Bound states of a network with eight attractive vertices and three leads

The wires are AG, BC, BE, CD, DF, EG, FI, IJ of length 1; AB, EH, FG of length 2. Half-infinite leads start at I and J (two of them). A continuous ψ has the energy ∫ψ′² + Σαψ(vertex)², with α = −3/2 at E; α = −1 at B and C; α = −1/2 at A, D, G, H and J; α = 0 at F and I. Count the levels λ = −κ² below the continuum, and bound them.

Bounds on λ and κ are rounded outwards (lower ones down, upper ones up), and for the supersolution κ coth κℓ is rounded down and κ/sinh κℓ up. Percentages and factors come from the printed bounds, and are rounded up.

For given vertex values, named after the vertices, the least energy is approached with ψ linear on the wires and nearly constant on the leads:

A² + 3B²/2 + C² + 3D²/2 + E² + 5F²/2 + 2G² + 2I² + J²/2 − AB − 2AG − 2BC − 2BE − 2CD − 2DF − 2EG − EH − FG − 2FI − 2IJ
= (1/2)(J − 2I)² + (A − B/2 − G)² + (C − B − D)² + (1/2)(D − 2B − 2F)² − (7/4)(B + 4E/7 + 8F/7 + 2G/7)² + (8/7)(G − 5E/8 + F/16)² + (9/8)(E + 19F/18 − 4H/9)² − (2/9)(H − 19F/8)² + (89/32)(F − 32I/89)² − (32/89)I².

With three negative squares, there are exactly three negative levels.

Cutting every wire at its midpoint lowers all levels, and forcing ψ = 0 at a vertex's neighbours raises the lowest. Either way, each attractive vertex is left at the centre of a star, whose κ solves one equation.

vertex | cut star | pinned star
A | κ[tanh(κ/2) + tanh(κ)] = 1/2, κ ≤ 0.602 | unbound: Σ1/ℓ = 3/2 ≥ 1/2
B | κ[2 tanh(κ/2) + tanh(κ)] = 1, κ ≤ 0.745 | unbound: Σ1/ℓ = 5/2 ≥ 1
C | κ[2 tanh(κ/2)] = 1, κ ≤ 1.044 | unbound: Σ1/ℓ = 2 ≥ 1
D | κ[2 tanh(κ/2)] = 1/2, κ ≤ 0.723 | unbound: Σ1/ℓ = 2 ≥ 1/2
E | κ[2 tanh(κ/2) + tanh(κ)] = 3/2, κ ≤ 0.935 | unbound: Σ1/ℓ = 5/2 ≥ 3/2
G | κ[2 tanh(κ/2) + tanh(κ)] = 1/2, κ ≤ 0.514 | unbound: Σ1/ℓ = 5/2 ≥ 1/2
H | κ[tanh(κ)] = 1/2, κ ≤ 0.772 | unbound: Σ1/ℓ = 1/2 ≥ 1/2
J | κ[2 + tanh(κ/2)] = 1/2, κ ≤ 0.237 | unbound: Σ1/ℓ = 1 ≥ 1/2

So λ₁ ≥ −1.09. No pinned star binds, though the network does.

For given vertex values, the least energy plus κ²∫ψ² is a quadratic form. Its matrix Q has the diagonal α + κ×(leads) + Σκ coth κℓ and the off-diagonals −κ/sinh κℓ. At κ = 0.77, (κ coth κℓ, κ/sinh κℓ) is (1.190, 0.908) for ℓ = 1; (0.844, 0.347) for ℓ = 2. Rounded down and applied to (25, 42, 47, 29, 46, 13, 26, 50, 5, 3), Q gives

A: 1.534×25 − 0.347×42 − 0.908×26 = 0.168
B: 2.224×42 − 0.347×25 − 0.908×(47 + 46) = 0.289
C: 1.380×47 − 0.908×(42 + 29) = 0.392
D: 1.880×29 − 0.908×(47 + 13) = 0.04
E: 1.724×46 − 0.908×(42 + 26) − 0.347×50 = 0.21
F: 3.224×13 − 0.908×(29 + 5) − 0.347×26 = 2.018
G: 2.724×26 − 0.908×(25 + 46) − 0.347×13 = 1.845
H: 0.344×50 − 0.347×46 = 1.238
I: 3.150×5 − 0.908×(13 + 3) = 1.222
J: 2.230×3 − 0.908×5 = 2.15

Such a positive vector with no negative row (a supersolution) makes Q positive semidefinite, so λ₁ ≥ −0.5929. In general Q has one negative pivot for each level below −κ². Take the pivots from A to J.

At κ = 0.76 they are 1.52, 2.13, 0.982, 1.03, 1.04, 2.30, 0.794, 0.019, 0.831, 1.21, and at 0.759 the negative one is I's −0.48, so −0.5776 ≤ λ₁ ≤ −0.5760.
At κ = 0.416 they are 1.17, 1.55, 0.506, −0.251, 5.31, 2.64, 1.72, 0.016, 0.714, 0.066, and at 0.415 the negative ones are D's −0.26 and J's −0.20, so −0.17306 ≤ λ₂ ≤ −0.17222.
At κ = 0.0454 they are 1.00, 1.25, 0.204, −3.39, 1.58, 1.96, 0.653, −0.393, 1.69, 0.00018, and at 0.0453 the negative ones are D's −3.4, H's −0.39 and J's −6.7×10⁻⁵, so −0.0020612 ≤ λ₃ ≤ −0.0020520.

Against those upper bounds, κ² of the deepest cut stars overstates the binding energies by at most 90%, a factor of 5.1 and a factor of 291, and the supersolution, with κ set just above the numerical ground state's, overstates the first by at most 3.0%.

With R the inverse of the zero-energy form's matrix, changing one α by −1/Rᵥᵥ makes that form singular, and a level passes through zero.

vertex | α | Rᵥᵥ | the count becomes
A | −1/2 | 3/2 | 4 for α < −7/6 ≈ −1.17
B | −1 | −1/2 | 2 for α ≥ 1
C | −1 | −3/2 | 2 for α ≥ −1/3
D | −1/2 | 0 | 3 for every α
E | −3/2 | 0 | 3 for every α
F | 0 | 0 | 3 for every α
G | −1/2 | 7/8 | 4 for α < −23/14 ≈ −1.64
H | −1/2 | −9/2 | 2 for α ≥ −5/18 ≈ −0.278
I | 0 | −89/32 | 2 for α ≥ 32/89 ≈ 0.360
J | −1/2 | −73/8 | 2 for α ≥ −57/146 ≈ −0.390